Beyond T2 with three-electron density matrices: HAsNH with its H1–N–As–H2 dihedral at 90°, (6e, 6o)

The model geometry is planar Cs, with these bond lengths in Å: As–N 1.71; N–H1 1.03; As–H2 1.54. Angles: H1–N–As 107°, H2–As–N 97°. Dihedral: H1–N–As–H2 180°. From there the two halves turn rigidly about As–N, until the dihedral H1–N–As–H2 is 90°. H is the Coulomb Hamiltonian of 6 electrons in the 6 natural orbitals of a singlet CASSCF/def2-SVP solution, with 18 inner orbitals kept full. This finite model is defined by its integrals in double precision, and its lower bounds say nothing about the continuum.

Orbitals (main atomic weights):
1: σ(As–H2); H2 1s 45%, As 4p 44%
2: σ(As–N); N 2p 57%, As 4p 32%
3: π(As–N); N 2p 53%, As 4p 32%
4: π*(As–N); As 4p 60%, N 2p 33%
5: σ*(As–N, As–H2); As 4p 54%, N 2p 17%
6: σ*(As–N, As–H2); As 4p 34%, H2 1s 28%, As 4s 14%

The determinant Φ with occupations |222000⟩ lies at −2289.3443 hartree. E is H's lowest singlet eigenvalue, in millihartree (mEh) from there, and −E will be called the correlation energy. How much of the gap that the two-electron conditions leave do the four three-electron conditions close, and which of them matter?

Energy bounds are rounded outwards (lower ones down, upper ones up). The gaps and percentages that follow come from the printed numbers.

⟨H⟩ is linear in the one- and two-electron density matrices (the moments), so its minimum under conditions that every state obeys is a lower bound, here certified in interval arithmetic. The minimizing moments are called the optimum. With annihilators a, occupations n = a†a and their total N, ⟨B†B⟩ ≥ 0 for any linear combination B of monomials aa (D), a†a† (Q) or a†a (G). For aaa (T1) or a†aa (T2), the three-electron terms cancel in ⟨B†B + BB†⟩ ≥ 0. The moments are spin-invariant, and obey the sum rules ⟨X(N − 6)⟩ = ⟨XS_z⟩ = 0 for X = 1 or a†a.

Full CI (175 singlet functions) gives a state Ψ with the leading weights |222000⟩ 0.905, |220200⟩ 0.058, |211110⟩ 0.0090, |022002⟩ 0.0040, |211101⟩ 0.0034, |022011⟩ 0.0034. Ψ proves E ≤ −92.3903 and is numerically exact, so a lower bound's gap to that is its own slack. With two-electron moments alone:
conditions | E ≥ | gap | gap over −E | seconds
DQG | −96.93 | 4.5397 | 4.9% | 0.1
DQG+T1 | −93.733 | 1.3427 | 1.5% | 0.2
DQG+T1+T2 | −92.5466 | 0.1563 | 0.17% | 1.7

T1 and T2 each ask only that a sum of two squares be positive. With three-electron moments as further unknowns, each square can be held positive alone: ⟨B†B⟩ ≥ 0 for B of type aaa (D3) and a†a†a† (Q3), which add up to T1, and a†aa (E3) and a†a†a (F3), which add up to T2. The sum rules, now also with X = a†a†aa, tie the 20 electron triples to the 15 pairs. The unknowns grow from 372 to 3,067, and the new conditions are matrices of these sizes.
operators | size
D3, Q3, spin 1/2 | 70
D3, Q3, spin 3/2 | 20
E3, F3, spin 1/2 | 216
E3, F3, spin 3/2 | 90

Each line below adds some of them to DQG+T1+T2. An eigenvalue is the least value of a condition's mean square over B with coefficients of norm 1, and the last column has those below −10⁻⁵ of the conditions left out, at the optimum found. That optimum is uncertified. Its three-electron moments do not enter ⟨H⟩ and need not be unique, so one violated inequality can sometimes be mended at no cost, even where the whole condition cannot.
added | E ≥ | gap over −E | share of the DQG+T1+T2 gap closed | seconds | eigenvalues
D3 and Q3 | −92.5464 | 0.17% | 0.1% | 56 | E3 −0.0021, F3 −0.0022
E3 | −92.3984 | 0.0088% | 95% | 58 | Q3 −0.00017, F3 −0.00022
F3 | −92.3991 | 0.0095% | 94% | 60 | D3 −0.00016, E3 −0.00024
E3 and F3 | −92.3916 | 0.0014% | 99.2% | 70 | –
all four | −92.3915 | 0.0013% | 99.2% | 109 | –

With D3 and Q3, the optimum violates F3, for example on orbitals 1 [σ(As–H2)] and 2 [σ(As–N)]. For B = a†₁↑a†₂↑a₂↓, B†B = (1−n₁↑)(1−n₂↑)n₂↓ = n₂↓ − n₁↑n₂↓ − n₂↑n₂↓ + n₁↑n₂↑n₂↓ has the mean 0.00011 in Ψ, but −0.00002 in that optimum. T2 lets this pass, because the optimum's ⟨BB†⟩ is about 0.0066, which makes up for it. Imposing this inequality alone gains next to nothing.

The optima can be compared with Ψ. In this selection, n with no arrow counts both spins, and S is an orbital's spin.
rounded mean of | Ψ | all four | DQG+T1+T2 | DQG
n₁ | 1.973 | 1.973 | 1.973 | 1.971
n₂ | 1.969 | 1.969 | 1.968 | 1.964
n₃ | 1.864 | 1.864 | 1.864 | 1.855
n₄ | 0.135 | 0.135 | 0.135 | 0.146
n₅ | 0.032 | 0.032 | 0.033 | 0.036
n₆ | 0.027 | 0.027 | 0.027 | 0.029
a†₄↑a†₄↓a₃↓a₃↑ | −0.234 | −0.234 | −0.234 | −0.243
a†₆↑a†₆↓a₁↓a₁↑ | −0.066 | −0.066 | −0.066 | −0.073
a†₅↑a†₅↓a₂↓a₂↑ | −0.058 | −0.058 | −0.059 | −0.061
S₃·S₄ | −0.008 | −0.008 | −0.008 | −0.006
S₅·S₆ | −0.007 | −0.007 | −0.007 | −0.005

So −92.3915 ≤ E ≤ −92.3903. The three-electron conditions divide the gap by about 0.1563/0.0012 = 130, for 64 times the run time.